A sum of squares for a cluster–Ising model on an open chain of five sites

Each site has a spin ½ with Pauli matrices X, Y, Z, and a string is a product of these. Enclose the lowest eigenvalue E₀ of
  (a) H = −3X₁Z₂ − Z₁X₂Z₃ − 4Z₂X₃Z₄ − Z₃X₄Z₅ − 3Z₄X₅ − 2X₁X₂ − 3X₂X₃ − 3X₃X₄ − 2X₄X₅
  (b) H = −2X₁Z₂ − 2Z₁X₂Z₃ − Z₂X₃Z₄ − 2Z₃X₄Z₅ − 2Z₄X₅ − 3X₁X₂ − 2X₂X₃ − 2X₃X₄ − 3X₄X₅

Bounds are rounded outwards (lower ones down, upper ones up). Unless stated otherwise, percentages come from the rounded numbers as printed.

(a) Giving each term its own lowest eigenvalue, E₀ ≥ −22. The aim is to write the energy as a constant plus squares A†A, whose means cannot be negative. H is unchanged by the site permutation (1 5)(2 4). Average the ground state over the group that this generates, and write ≃ between operators that then have equal means. Then H ≃ −6X₁Z₂ − 2Z₁X₂Z₃ − 4Z₂X₃Z₄ − 4X₁X₂ − 6X₂X₃. In A†A, two strings with real coefficients leave a cross term only if they commute, and a relative factor i reverses that. Take
  A₁ = 3 + iX₃Y₄X₅ − X₁X₃ − 3X₁X₃Z₄
    A₁†A₁ = 20 − 6X₁X₃ − 18X₁X₃Z₄ − 6X₁X₄X₅ + 6Z₄ ≃ 20 − 6X₁X₃ − 18X₁X₃Z₄ − 6X₁X₂X₅ + 6Z₂
  A₂ = 4 − 15Z₂X₃Z₄ + 6iY₂Z₄ − iX₁Y₂X₃ + iX₃Y₄X₅ + 4iX₁Y₂X₃Z₄ + 6X₁X₃Z₄ + 2Z₁Y₂Y₃Z₄
    A₂†A₂ = 335 − 120Z₂X₃Z₄ + 36X₁X₃Z₄ + 16Z₁Y₂Y₃Z₄ − 180X₂X₃ + 30X₁X₂Z₄ − 30Z₂X₄X₅ − 120X₁X₂ − 180X₁Z₂ − 60Z₁X₂Z₃ + 48X₁X₃ − 2X₁Y₂Y₄X₅ − 8Z₄ + 12X₁X₄X₅ + 24Y₁Y₂Z₃ ≃ 335 − 120Z₂X₃Z₄ + 36X₁X₃Z₄ + 16Z₁Y₂Y₃Z₄ − 180X₂X₃ − 120X₁X₂ − 180X₁Z₂ − 60Z₁X₂Z₃ + 48X₁X₃ − 2X₁Y₂Y₄X₅ − 8Z₂ + 12X₁X₂X₅ + 24Y₁Y₂Z₃
  A₃ = 3 − 3X₁X₃ − 2Z₃Y₄Y₅ − Z₂Y₃Y₄Z₅
    A₃² = 23 − 18X₁X₃ − 12Z₃Y₄Y₅ − 6Z₂Y₃Y₄Z₅ + 4Z₂X₃X₅ ≃ 23 − 18X₁X₃ − 12Y₁Y₂Z₃ − 6Z₁Y₂Y₃Z₄ + 4X₁X₃Z₄
Let W = 2A₁†A₁ + A₂†A₂ + 2A₃², and compare it with the energy term by term:
operator | coefficient in W | in 30H
X₁Z₂ | −180 | −180
Z₁X₂Z₃ | −60 | −60
Z₂X₃Z₄ | −120 | −120
X₁X₂ | −120 | −120
X₂X₃ | −180 | −180
X₁X₃ | 2·(−6) + 48 + 2·(−18) = 0 | 0
X₁X₃Z₄ | 2·(−18) + 36 + 2·4 = 8 | 0
X₁X₂X₅ | 2·(−6) + 12 = 0 | 0
Z₂ | 2·6 − 8 = 4 | 0
Z₁Y₂Y₃Z₄ | 16 + 2·(−6) = 4 | 0
X₁Y₂Y₄X₅ | −2 | 0
Y₁Y₂Z₃ | 24 + 2·(−12) = 0 | 0
1 | 2·20 + 335 + 2·23 = 421 | 0
So 30H ≃ W − 421 − 4Z₂ − 4Z₁Y₂Y₃Z₄ + 2X₁Y₂Y₄X₅ − 8X₁X₃Z₄. As ⟨W⟩ ≥ 0 and no string's mean exceeds 1 in size, E₀ ≥ (−421 − 4 − 4 − 2 − 8)/30 = −439/30 ≥ −14.6334.

For an upper bound, take these blocks side by side (unnormalized, with Z = 1 on ↑):
  4|↑↑↑⟩ + 4|↑↑↓⟩ + 2|↑↓↑⟩ + |↑↓↓⟩ + 4|↓↑↑⟩ + 4|↓↑↓⟩ + |↓↓↑⟩ + 2|↓↓↓⟩ on sites 1, 2 and 3, with ⟨X₃⟩ = 36/37, ⟨Z₃⟩ = 0, ⟨X₁X₂⟩ = ⟨X₂X₃⟩ = 24/37, ⟨X₁Z₂⟩ = ⟨Z₂X₃⟩ = 28/37, ⟨Z₁X₂Z₃⟩ = 8/37
  3|↑↑⟩ + 3|↑↓⟩ + |↓↑⟩ + |↓↓⟩ on sites 4 and 5, with ⟨X₄⟩ = ⟨X₄X₅⟩ = 3/5, ⟨Z₄⟩ = ⟨Z₄X₅⟩ = 4/5, ⟨X₄Z₅⟩ = 0
A term's mean is the product of its parts' means in the blocks. This gives ⟨H⟩ = −3·(28/37) − 8/37 − 4·(28/37)·(4/5) − 3·(4/5) − 2·(24/37) − 3·(24/37) − 3·(36/37)·(3/5) − 2·(3/5) = −2498/185 ≤ −13.5027.

Hence −14.6334 ≤ E₀ ≤ −13.5027, a gap of 8.4% of the trial energy's depth below the spectrum's mean (at 0). Numerically (uncertified) E₀ ≈ −14.1019, so the upper bound has 53% of the slack. Of the unrounded lower bound's slack in the ground state, in shares rounded to add up, the squares in turn hold 16%, 23%, 21%, and the leftover terms 40%.

(b) Term by term, E₀ ≥ −19. Average as before. Then H ≃ −4X₁Z₂ − 4Z₁X₂Z₃ − Z₂X₃Z₄ − 6X₁X₂ − 4X₂X₃. Take
  A₁ = 2Z₃X₄Z₅ − 10Z₄ + 4X₅ + 4iX₃Y₄ + 6iY₄X₅ + 4iZ₃Y₄Z₅ + Z₂X₃
    A₁†A₁ = 189 − 16Z₄ − 80Z₄X₅ − 80X₃X₄ − 120X₄X₅ − 80Z₃X₄Z₅ − 20Z₂X₃Z₄ + 32Z₃Y₄Y₅ + 8Z₂X₃X₅ + 48X₃X₅ + 8Z₂Y₃Y₄Z₅ ≃ 189 − 16Z₂ − 80X₁Z₂ − 80X₂X₃ − 120X₁X₂ − 80Z₁X₂Z₃ − 20Z₂X₃Z₄ + 32Y₁Y₂Z₃ + 8X₁X₃Z₄ + 48X₁X₃ + 8Z₁Y₂Y₃Z₄
  A₂ = 8 + 2Z₂ − 6X₃X₅ − 4Y₁Y₂Z₃ − Z₁Y₂Y₃Z₄
    A₂² = 121 + 32Z₂ − 96X₃X₅ − 64Y₁Y₂Z₃ − 16Z₁Y₂Y₃Z₄ − 24Z₂X₃X₅ + 8X₁X₃Z₄ ≃ 121 + 32Z₂ − 96X₁X₃ − 64Y₁Y₂Z₃ − 16Z₁Y₂Y₃Z₄ − 16X₁X₃Z₄
Let W = 2A₁†A₁ + A₂²:
operator | in W | in 40H
X₁Z₂ | 2·(−80) = −160 | −160
Z₁X₂Z₃ | 2·(−80) = −160 | −160
Z₂X₃Z₄ | 2·(−20) = −40 | −40
X₁X₂ | 2·(−120) = −240 | −240
X₂X₃ | 2·(−80) = −160 | −160
Z₂ | 2·(−16) + 32 = 0 | 0
Y₁Y₂Z₃ | 2·32 − 64 = 0 | 0
X₁X₃Z₄ | 2·8 − 16 = 0 | 0
X₁X₃ | 2·48 − 96 = 0 | 0
Z₁Y₂Y₃Z₄ | 2·8 − 16 = 0 | 0
1 | 2·189 + 121 = 499 | 0
So 40H ≃ W − 499. As ⟨W⟩ ≥ 0, E₀ ≥ −12.475.

For an upper bound, take these blocks side by side:
  5|↑↑⟩ + 3|↑↓⟩ + 5|↓↑⟩ + 3|↓↓⟩ on sites 1 and 2, with ⟨X₂⟩ = ⟨X₁X₂⟩ = 15/17, ⟨Z₂⟩ = ⟨X₁Z₂⟩ = 8/17, ⟨Z₁X₂⟩ = 0
  6|↑↑↑⟩ + 6|↑↑↓⟩ + 5|↑↓↑⟩ + 2|↑↓↓⟩ + 6|↓↑↑⟩ + 6|↓↑↓⟩ + 2|↓↓↑⟩ + 5|↓↓↓⟩ on sites 3, 4 and 5, with ⟨X₃⟩ = 92/101, ⟨Z₃⟩ = 0, ⟨X₃X₄⟩ = ⟨X₄X₅⟩ = 84/101, ⟨X₃Z₄⟩ = ⟨Z₄X₅⟩ = 52/101, ⟨Z₃X₄Z₅⟩ = 36/101
This gives ⟨H⟩ = −2·(8/17) − (8/17)·(52/101) − 2·(36/101) − 2·(52/101) − 3·(15/17) − 2·(15/17)·(92/101) − 2·(84/101) − 3·(84/101) ≤ −11.3389.

Hence −12.475 ≤ E₀ ≤ −11.3389, a gap of 10% of the trial energy's depth below the spectrum's mean (at 0). Numerically E₀ ≈ −11.9888, so the upper bound has 57% of the slack. The squares hold 75%, 25%.